Weighted clusters for a compass-type model on the J₁–J₂ square lattice, K = (1, 0.8)

Spins 1/2 with Pauli matrices σ = (X, Y, Z) sit on the infinite J₁–J₂ square lattice. Its 2D cell has one site (A), and A(1,0) is A shifted by (1,0) cells. Each cell's four bonds form two symmetry classes:
class 1, K₁ = 1: x-bond A–A(1,0); y-bond A–A(0,1) (first neighbours, making a connected net)
class 2, K₂ = 0.8: z-bonds A–A(1,1), A–A(1,−1) (second neighbours, making separate nets)
H = Σ K σᵞᵢσᵞⱼ counts each bond once. Here γ is the bond's own axis. Bound the ground-state energy per site, e.

Bounds are rounded outwards (lower ones down, upper ones up), and a tiny safety margin can shift even round values. Gaps and percentages come from the printed numbers.

Let k₁, k₂ be the means of ⟨σᵞσᵞ⟩ over each class. Then e = 2k₁ + 1.6 k₂. A symmetry that permutes the bonds' axes permutes X, Y and Z with them, by a rotation that includes time reversal if the permutation is odd. A site's half of its bonds splits by axis into anticommuting sums, with norms (1, 1, 1.6) at A. Their squares add, so e ≥ −√(1² + 1² + 1.6²) ≥ −2.1355.

Any state bounds e from above. These repeat a unit along the given cell vectors, perhaps with commuting or disjoint gates on top, so that interval arithmetic can evaluate them on the infinite lattice.
optimized unit | repeated by | e ≤
two unentangled spins | (1,0) (0,2) | −1.6 + 10⁻⁶
two spins with 8 commuting gates exp(−iθSᶻSᶻ), one a bond, in local axes | (1,0) (0,2) | −1.7515
one 16-site cluster | (4,0) (1,4) | −1.7188
one 16-site cluster joined by three 4-site gates | (4,0) (0,4) | −1.7576

For Anderson's cluster bound, spread one cell's total couplings, 2 for k₁ and 1.6 for k₂, over the matching terms in a cluster, to make an operator W. Averaged over its symmetry copies, ⟨W⟩ = e in the ground state, so e ≥ λ for its lowest eigenvalue λ. The weights can be tuned, and other terms added with weights that cancel over equivalent places, since neither changes that average. These are six of 50 clusters tried with tuned weights, each the best trade-off of bound and simplicity in its size range, except IV, picked as a weaker contrast:
I, a triangle with two of its twelve neighbours: A, A(1,0), A(0,−1), A(1,1), A(−1,−1)
II, a tetrahedron with three of its twelve neighbours: A, A(1,0), A(0,−1), A(1,−1), A(−1,−2), A(−1,−1), A(0,−2)
III, A with its eight neighbours: A, A(1,0), A(−1,0), A(0,1), A(0,−1), A(1,1), A(1,−1), A(−1,1), A(−1,−1)
IV, A with four of its eight neighbours and four further sites: A, A(1,0), A(−1,0), A(0,1), A(0,−1), A(2,0), A(−2,0), A(0,2), A(0,−2)
V, a tetrahedron with seven of its twelve neighbours: A, A(1,0), A(0,−1), A(1,−1), A(−1,−2), A(−1,−1), A(0,−2), A(−1,0), A(1,−2), A(0,1), A(2,−1)
VI, a tetrahedron with eight of its twelve neighbours: A, A(1,0), A(0,−1), A(1,−1), A(−1,0), A(0,1), A(2,0), A(1,1), A(−1,−1), A(0,−2), A(2,−1), A(1,−2)

The table has certified lower bounds on e, with the number of free weights in brackets. The gap is from a row's best bound to the best trial state's energy, relative to that energy's magnitude, 1.7576.
cluster | sites | bonds by class | equal weights | tuned weights | added pair terms | added four-site terms | gap | seconds
I | 5 | 4+3 | −2.0057 | −1.9815 (2) | −1.9815 (6) | −1.9803 (12) | 13% | <0.1
II | 7 | 8+6 | −1.8886 | −1.8590 (3) | −1.8590 (7) | −1.8428 (25) | 4.8% | 0.2
III | 9 | 12+8 | −1.8511 | −1.8234 (2) | −1.8048 (8) | −1.7973 (78) | 2.3% | 4
IV | 9 | 8+4 | −2.1787 | −2.1151 (1) | −1.9192 (6) | −1.8954 (12) | 7.8% | 0.7
V | 11 | 14+12 | −1.8586 | −1.7956 (13) | −1.7783 (67) | not run | 1.2% | 12
VI | 12 | 16+14 | −1.8340 | −1.7810 (4) | −1.7810 (14) | not run | 1.3% | 2
On V, tuned weights close 62% of the gap from −1.8586 and added pair terms 17%. The 7 sites of II beat the 9 of IV by 0.0526.

Number the sites of VI from 1 to 12. Each row's terms share its weight evenly.
for | terms | equal weight | mean in a ground state of that W | tuned weight
k₁ | 1–2, 1–3, 2–4, 3–4 | 0.5 | −0.212 | 0.98
k₁ | 1–5, 1–6, 2–7, 2–8, 3–9, 3–10, 4–11, 4–12 | 1 | −0.237 | 0.97
k₁ | 5–9, 6–8, 7–11, 10–12 | 0.5 | −0.306 | 0.05
k₂ | 1–4, 2–3 | 8/35 | −0.810 | 0.88
k₂ | 1–8, 1–9, 2–6, 2–11, 3–5, 3–12, 4–7, 4–10 | 32/35 | −0.834 | 1.03
k₂ | 5–6, 7–8, 9–10, 11–12 | 16/35 | −0.853 | −0.31
Equal weights let k₁ be −0.306 on 5–9 but −0.212 on the equivalent 1–2. Tuning gives these two terms the weights 0.013 and 0.25, and both means become −0.211 in a mixture of the tuned W's lowest states. With these rounded weights, interval Cholesky factorization proves W ≥ −1.7810, so e ≥ −1.7810.

The best lower bound is the table's entry for V with added pair terms, whose certificate isn't printed. So −1.7783 ≤ e ≤ −1.7576, which is 0.1576 to 0.1783 below the unentangled state's −1.6. Diagonalizing 16 sites with periods (4,0) (0,4) gives an uncertified −1.7666.
uncertified mean | optimum of cluster V | best trial state | difference × coefficient in e
k₁ | −0.2034 | −0.1590 | 0.0888
k₂ | −0.8571 | −0.8998 | −0.0683
The last column adds up to 0.0205, which differs from cluster V's gap of 0.0207 owing to rounding.

Retuning cluster V, without added terms, at other values of K₂ gives these bounds, beside its uncertified means:
K₂ | e ≥ | k₁ | k₂
0.2 | −1.2301 | −0.60 | −0.10
0.4 | −1.3017 | −0.53 | −0.29
0.6 | −1.4908 | −0.36 | −0.65
1 | −2.1476 | −0.16 | −0.91
1.2 | −2.5187 | −0.13 | −0.94
1.6 | −3.2853 | −0.09 | −0.97
Used as a trial state at another K₂, the original ground state has energy e + (2k₂)(K₂ − 0.8), which can't be below that row's bound. Since e ≤ −1.7576, K₂ = 1.2 gives k₂ ≥ (−2.5187 + 1.7576)/0.8 ≥ −0.952 and K₂ = 0.6 gives k₂ ≤ (−1.4908 + 1.7576)/(−0.4) ≤ −0.667.